The first gap of the optical superlattice −5 cos 2x − 10 cos 8x − 8 cos 10x

An atom on the infinite line has H = −d²/dx² + V with V = −5 cos 2x − 10 cos 8x − 8 cos 10x, of period π, in recoil units. Bound the gap between bands 1 and 2.

Bounds are rounded outwards (lower ones down, upper ones up). Percentages, and bounds on the gap for this V, come from the printed numbers.

V is even, so by Floquet theory gap n lies between the levels aₙ and bₙ that grow out of cos nx and sin nx. Here they are a₁ and b₁, of antiperiod π. Adding the amplitudes gives V ≥ v = −23.

a₁ is the lowest level among cos x, cos 3x, cos 5x, …, where
V cos x = −2.5 cos x − 2.5 cos 3x − 5 cos 7x − 9 cos 9x − 4 cos 11x
V cos 3x = −2.5 cos x − 7.5 cos 5x − 4 cos 7x − 5 cos 11x − 4 cos 13x
V cos 5x = −7.5 cos 3x − 4 cos 5x − 2.5 cos 7x − 5 cos 13x − 4 cos 15x
V cos 7x = −5 cos x − 4 cos 3x − 2.5 cos 5x − 2.5 cos 9x − 5 cos 15x − 4 cos 17x
V cos 9x = −9 cos x − 2.5 cos 7x − 2.5 cos 11x − 5 cos 17x − 4 cos 19x
Twice the mean of f(H − E)g, for f and g up to cos 9x, is the matrix

  [−1.5 − E, −2.5, 0, −5, −9]
  [−2.5, 9 − E, −7.5, −4, 0]
  [0, −7.5, 21 − E, −2.5, 0]
  [−5, −4, −2.5, 49 − E, −2.5]
  [−9, 0, 0, −2.5, 81 − E]

At E = −3.85 its pivots in Gaussian elimination (exact in sign) are 2.35, 10.2, 19.3, 29.2 and −0.401. As one is negative, min–max gives a₁ < −3.85. On the omitted waves H − E ≥ q² + v − E, where q ≥ 11 is the wave number. So the Schur complement is at least the matrix minus Σ uuᵀ/(q² + v − E), with u each wave's column of couplings. For the lower bound take E = −4.18:

omitted | u | denominator
cos 11x | (−4, −5, 0, 0, −2.5) | 121 − 23 + 4.18 = 102.18
cos 13x | (0, −4, −5, 0, 0) | 169 − 23 + 4.18 = 150.18
cos 15x | (0, 0, −4, −5, 0) | 225 − 23 + 4.18 = 206.18
cos 17x | (0, 0, 0, −4, −5) | 289 − 23 + 4.18 = 270.18
cos 19x | (0, 0, 0, 0, −4) | 361 − 23 + 4.18 = 342.18

The entries that change are
(1, 1): 2.68 − 16/102.18 ≈ 2.5234
(1, 2): −2.5 − 20/102.18 ≈ −2.6957
(1, 5): −9 − 10/102.18 ≈ −9.0979
(2, 2): 13.18 − 25/102.18 − 16/150.18 ≈ 12.8288
(2, 3): −7.5 − 20/150.18 ≈ −7.6332
(2, 5): 0 − 12.5/102.18 ≈ −0.1223
(3, 3): 25.18 − 25/150.18 − 16/206.18 ≈ 24.9359
(3, 4): −2.5 − 20/206.18 ≈ −2.5970
(4, 4): 53.18 − 25/206.18 − 16/270.18 ≈ 52.9995
(4, 5): −2.5 − 20/270.18 ≈ −2.5740
(5, 5): 85.18 − 6.25/102.18 − 25/270.18 − 16/342.18 ≈ 84.9795

The pivots become 2.52, 9.95, 19.1, 29.3 and 0.714. As none is negative, a₁ ≥ −4.18.

b₁ is the lowest level among sin x, sin 3x, sin 5x, …, where
V sin x = 2.5 sin x − 2.5 sin 3x + 5 sin 7x − sin 9x − 4 sin 11x
V sin 3x = −2.5 sin x + 2.5 sin 5x + 4 sin 7x − 5 sin 11x − 4 sin 13x
V sin 5x = 2.5 sin 3x + 4 sin 5x − 2.5 sin 7x − 5 sin 13x − 4 sin 15x
V sin 7x = 5 sin x + 4 sin 3x − 2.5 sin 5x − 2.5 sin 9x − 5 sin 15x − 4 sin 17x
V sin 9x = −sin x − 2.5 sin 7x − 2.5 sin 11x − 5 sin 17x − 4 sin 19x
Up to sin 9x the matrix is

  [3.5 − E, −2.5, 0, 5, −1]
  [−2.5, 9 − E, 2.5, 4, 0]
  [0, 2.5, 29 − E, −2.5, 0]
  [5, 4, −2.5, 49 − E, −2.5]
  [−1, 0, 0, −2.5, 81 − E]

At E = 1.68 its pivots are 1.82, 3.89, 25.7, −0.316 and 140. As one is negative, b₁ < 1.68. For the lower bound take E = 1.31:

omitted | u | denominator
sin 11x | (−4, −5, 0, 0, −2.5) | 121 − 23 − 1.31 = 96.69
sin 13x | (0, −4, −5, 0, 0) | 169 − 23 − 1.31 = 144.69
sin 15x | (0, 0, −4, −5, 0) | 225 − 23 − 1.31 = 200.69
sin 17x | (0, 0, 0, −4, −5) | 289 − 23 − 1.31 = 264.69
sin 19x | (0, 0, 0, 0, −4) | 361 − 23 − 1.31 = 336.69

The entries that change are
(1, 1): 2.19 − 16/96.69 ≈ 2.0245227
(1, 2): −2.5 − 20/96.69 ≈ −2.7068466
(1, 5): −1 − 10/96.69 ≈ −1.1034233
(2, 2): 7.69 − 25/96.69 − 16/144.69 ≈ 7.3208605
(2, 3): 2.5 − 20/144.69 ≈ 2.3617734
(2, 5): 0 − 12.5/96.69 ≈ −0.1292791
(3, 3): 27.69 − 25/144.69 − 16/200.69 ≈ 27.4374919
(3, 4): −2.5 − 20/200.69 ≈ −2.5996562
(4, 4): 47.69 − 25/200.69 − 16/264.69 ≈ 47.5049817
(4, 5): −2.5 − 20/264.69 ≈ −2.5755601
(5, 5): 79.69 − 6.25/96.69 − 25/264.69 − 16/336.69 ≈ 79.4833889

The pivots become 2.02, 3.70, 25.9, 0.894 and 48.4. As none is negative, b₁ ≥ 1.31.

So 5.16 ≤ b₁ − a₁ ≤ 5.86. With other numbers of waves in each sector:

waves | a₁ | b₁ | uncertainty/gap | time
1 | [−15, −1] | [−15, 4] | 600% | 3 ms
2 | [−5.6, −2.0] | [−0.1, 2.6] | 114% | 2 ms
3 | [−4.9, −2.2] | [0.5, 2.6] | 87% | 2 ms
4 | [−4.5, −2.9] | [1.32, 1.68] | 36% | 2 ms
5 | [−4.18, −3.85] | [1.31, 1.68] | 13% | 2 ms
6 | [−4.122, −4.090] | [1.381, 1.403] | 0.98% | 2 ms
7 | [−4.119, −4.108] | [1.3838, 1.3885] | 0.29% | 2 ms
8 | [−4.1186, −4.1134] | [1.3841, 1.3855] | 0.12% | 2 ms
9 | [−4.1183, −4.1169] | [1.38424, 1.38460] | 0.032% | 3 ms
10 | [−4.11821, −4.11806] | [1.38425, 1.38440] | 0.0055% | 3 ms
11 | [−4.118198, −4.118185] | [1.3842635, 1.3842654] | 0.00027% | 2 ms

The gap therefore lies in [5.5024485, 5.5024634]. Against b₁ ≈ 1.3843, the upper bound from five waves, 1.6704, is 0.2861 too high and the lower one, 1.3197, is 0.0646 too low. Using the smallest denominator throughout would leave it 0.0772 too low. Aronszajn's projection of V − v on the same waves leaves it 0.0553 too low.

A band's Wannier function is centred on x = 0 if its two edges have the same parity, and on π/2 otherwise (Kohn, Zak). Certified with up to 24 waves, and rounded outwards:

band | bottom | top | centre
1 | a₀ ≥ −4.155 | a₁ ≤ −4.118 | 0
2 | b₁ ≥ 1.384 | b₂ ≤ 2.146 | 0
3 | a₂ ≥ 3.852 | a₃ ≤ 5.482 | 0

Changing one amplitude:

amplitude of cos 10x | a₁ − b₁
8 | [−3.88, −3.87]
0 | [−4.73, −4.72]
−4 | [−5.13, −5.12]
−8 | [−5.51, −5.50]
−16 | [−6.17, −6.16]
−24 | [−6.70, −6.69]